Temple and Schur bounds for V₄ as a square with coupled diagonals

All 4 sites are V⁴⁺ (s = 1/2). H = Σ J Sᵢ·Sⱼ over 6 bonds (model values, cm⁻¹):
J = 140 on 2–3
J = 120 on 1–4
J = 100 on 1–2, 3–4
J = 44 on 1–3
J = 40 on 2–4
Bound E(S), the lowest energy of total spin S, and find the ground state's spin.

Bounds are rounded outwards (lower ones down, upper ones up), and the terms of Schur's sum are rounded up. Errors and differences come from the printed numbers.

With S(…) summing spins, H is H₀ = 44 S₁·S₃ + 40 S₂·S₄ + 100 S(1,3)·S(2,4) plus V = 20 S₁·S₄ + 40 S₂·S₃. If S(1,3) and S(2,4) have spins a and b, H₀ has Kambe's levels ε = −28 a(a+1) − 30 b(b+1) + 50 S(S+1) − 63. Piece by piece,
  20 S₁·S₄ ≥ −20×(1/2)×(1/2 + 1) = −15
  40 S₂·S₃ ≥ −40×(1/2)×(1/2 + 1) = −30
So V ≥ −15 − 30 = −45.

By Weyl, a sector's nth level is at least its nth ε − 45; ρ is this bound for n = 2. Its first Kambe state has ⟨H⟩ = η ≥ E, where each bond of V adds J × projection factors × the dot product of the groups it joins. V's squared elements w to other states follow from 6j symbols, and only nonzero ones are listed. Temple gives E ≥ η − Σw/(ρ − η) if η < ρ. The Schur complement gives E ≥ L if L < ρ and Σ w/(ε − 45 − L) ≤ η − L.

S = 1, 3 multiplets: (a, b) = (1, 1) at ε = −79, (0, 1) at −23, (1, 0) at −19.
  η = −79 + 20×(1/2)×(1/2)×(−1) + 40×(1/2)×(1/2)×(−1) = −94, and ρ = −68.
  To (0, 1) at −23: w = (20 − 40)²×1/8 = 50
  To (1, 0) at −19: w = (20 − 40)²×1/8 = 50
  Temple: E ≥ −94 − 100/26 ≥ −97.85.
  Schur: L = −97.22 works, as 50/29.22 + 50/33.22 ≤ 1.712 + 1.506 = 3.218 ≤ 3.22.

S = 0, 2 multiplets: (a, b) = (1, 1) at ε = −179, (0, 0) at −63.
  η = −179 + 20×(1/2)×(1/2)×(−2) + 40×(1/2)×(1/2)×(−2) = −209, and ρ = −108.
  To (0, 0) at −63: w = (20 + 40)²×3/16 = 675
  Temple: E ≥ −209 − 675/101 ≥ −215.69.
  Schur: L = −215.3 works, as 675/107.3 ≤ 6.291 ≤ 6.3.

Diagonalization certifies −95.677 ≤ E(1) ≤ −95.676. Errors from that upper end, relative to η − E ≈ −94 + 95.676 = 1.676, with Schur and Ritz keeping the lowest Kambe states exactly:
  Weyl: ≥ −124 (1690%)
  Temple: ≥ −97.85 (130%)
  1 state: ≥ −97.22 (92%), ≤ −94 (100%)
  2 states: ≥ −97.09 (84%), ≤ −94.69 (59%)

For other spins Weyl gives E(2) ≥ 76 from (1, 1). So S = 0 is lowest, by between −95.677 + 209 = 113.323 and −95.676 + 215.3 = 119.624 cm⁻¹.